A two-dimensional donor in a disc with a magnetic field: hypervirial bounds

In effective atomic units, H = ½(−i∇ + A)² − 2/r acts in the 2D continuum region r < 1, with ψ = 0 at r = 1. The vector potential A_φ = 4r describes a uniform field B = 8. States go as e^(imφ). Use moments of the density to locate E, the second level with m = 0, and its force on the wall at r = R = 1, meaning −∂E/∂R at fixed potential. Levels are counted within that sector.

Bounds, including intermediate ones, are rounded outwards (lower ones down, upper ones up). Gaps come from the printed numbers.

Here ½(m/r + A_φ)² = 8r². With r = x and e = 2E, u = √r × (radial function) obeys −u″ + Qu = eu, where Q = −(1/4)/x² − 4/x + 16x². Let ∫u² dx = 1 and w = u′(1)². For g(0) = 0, the commutator with g∂ + ∂g gives ⟨Dg⟩ = g(1)w, where Dg = ½g‴ + 2(e − Q)g′ − Q′g. So
  g = x: w = 2e + 4⟨1/x⟩ − 64⟨x²⟩
  g = x²: w = 4e⟨x⟩ + ½⟨1/x⟩ + 12 − 96⟨x³⟩
  g = x³: w = 6e⟨x²⟩ + 4 + 20⟨x⟩ − 128⟨x⁴⟩
  g = x⁴: w = 8e⟨x³⟩ + (27/2)⟨x⟩ + 28⟨x²⟩ − 160⟨x⁵⟩
  g = x⁵: w = 10e⟨x⁴⟩ + 32⟨x²⟩ + 36⟨x³⟩ − 192⟨x⁶⟩
  g = x⁶: w = 12e⟨x⁵⟩ + (125/2)⟨x³⟩ + 44⟨x⁴⟩ − 224⟨x⁷⟩
  g = x⁷: w = 14e⟨x⁶⟩ + 108⟨x⁴⟩ + 52⟨x⁵⟩ − 256⟨x⁸⟩
  g = x⁸: w = 16e⟨x⁷⟩ + (343/2)⟨x⁵⟩ + 60⟨x⁶⟩ − 288⟨x⁹⟩
If Dg > 0 inside and g(1) ≤ 0, the two sides have opposite signs, so no level has that e. Dg is linear in e, so checking two energies excludes all between. The windows below are placed knowing the levels, from local-energy bounds.

g = −4x + 32x² − 94x³ + 137x⁴ − 102x⁵ + 31x⁶ has g(1) = 0 and
  x·Dg = e(−8x + 128x² − 564x³ + 1096x⁴ − 1020x⁵ + 372x⁶) + 8x − (61/2)x² + 828x³ − (9613/2)x⁴ + 13396x⁵ − 21920x⁶ + 19584x⁷ − 6944x⁸.
At e = −5 that is 48x − (1341/2)x² + 3648x³ − (20573/2)x⁴ + 18496x⁵ − 23780x⁶ + 19584x⁷ − 6944x⁸, which stays above 0.62x on 0 < x < 1, coming closest near x = 0.21.
At e = −2 that is 24x − (573/2)x² + 1956x³ − (13997/2)x⁴ + 15436x⁵ − 22664x⁶ + 19584x⁷ − 6944x⁸, which stays above 1.7x on 0 < x < 1, coming closest near x = 0.57.
This excludes −5 ≤ e ≤ −2.

g = −2x + 18x² − 54x³ + 73x⁴ − 47x⁵ + 12x⁶ has g(1) = 0 and
  x·Dg = e(−4x + 72x² − 324x³ + 584x⁴ − 470x⁵ + 144x⁶) + 1 − (189/2)x² + 668x³ − 2670x⁴ + 7440x⁵ − 11680x⁶ + 9024x⁷ − 2688x⁸.
At e = 4 that is 1 − 16x + (387/2)x² − 628x³ − 334x⁴ + 5560x⁵ − 11104x⁶ + 9024x⁷ − 2688x⁸, which stays above 0.59 on 0 < x < 1, coming closest near x = 0.06.
At e = 8 that is 1 − 32x + (963/2)x² − 1924x³ + 2002x⁴ + 3680x⁵ − 10528x⁶ + 9024x⁷ − 2688x⁸, which stays above 0.36 on 0 < x < 1, coming closest near x = 0.04.
This excludes 4 ≤ e ≤ 8.

g = −5x + 41x² + 20x³ − 1021x⁴ + 3773x⁵ − 6400x⁶ + 5762x⁷ − 2678x⁸ + 508x⁹ has g(1) = 0 and
  x·Dg = e(−10x + 164x² + 120x³ − 8168x⁴ + 37730x⁵ − 76800x⁶ + 80668x⁷ − 42848x⁸ + 9144x⁹) + 1/2 + 572x − (26767/2)x² + 92468x³ − 268108x⁴ + 338136x⁵ + 3707x⁶ − 755048x⁷ + 1468144x⁸ − 1475072x⁹ + 771264x¹⁰ − 162560x¹¹.
At e = 31 that is 1/2 + 262x − (16599/2)x² + 96188x³ − 521316x⁴ + 1507766x⁵ − 2377093x⁶ + 1745660x⁷ + 139856x⁸ − 1191608x⁹ + 771264x¹⁰ − 162560x¹¹, which stays above 0.49 on 0 < x < 1, coming closest near x = 0.09.
At e = 35 that is 1/2 + 222x − (15287/2)x² + 96668x³ − 553988x⁴ + 1658686x⁵ − 2684293x⁶ + 2068332x⁷ − 31536x⁸ − 1155032x⁹ + 771264x¹⁰ − 162560x¹¹, which stays above 0.38 on 0 < x < 1, coming closest near x = 0.41.
This excludes 31 ≤ e ≤ 35.

Local-energy bounds show that the second level is the only one between e = 8 and 31, with the next Δ ≈ 42.7 higher. For each degree of g, linear programs extend chains of excluded windows inwards from those two values until the steps become small, each aimed part of the way to the known level and checked exactly. On what is left, any g with g(1) = 1 puts w between the extremes of Dg.
degree | new windows | e ≥ | e ≤ | gap/Δ | w ≥ | w ≤ | seconds
4 | 0 | 8 | 31 | 0.54 | – | – | 0.05
6 | 2 | 11 | 31 | 0.47 | 18 | 61 | 0.1
8 | 4 | 14 | 31 | 0.40 | 25 | 58 | 0.2
10 | 15 | 16.7 | 21.0 | 0.10 | 28.6 | 36.3 | 0.4
12 | 16 | 17.4 | 19.6 | 0.052 | 29.9 | 33.7 | 0.5
14 | 18 | 17.7 | 19.0 | 0.030 | 30.4 | 32.6 | 0.7
16 | 16 | 17.95 | 18.74 | 0.019 | 30.8 | 32.2 | 0.8
The best of these give 8.97 ≤ E ≤ 9.37, and the force w/(2R³) = w/2 lies between 15.40 and 16.10.

The eigenfunction has e ≈ 18.35, ⟨1/x⟩ ≈ 4.058, ⟨x⟩ ≈ 0.5311 and ⟨x²⟩ ≈ 0.3345 (uncertified), so the first relation reads w ≈ 36.70 + 16.23 − 21.41 ≈ 31.5.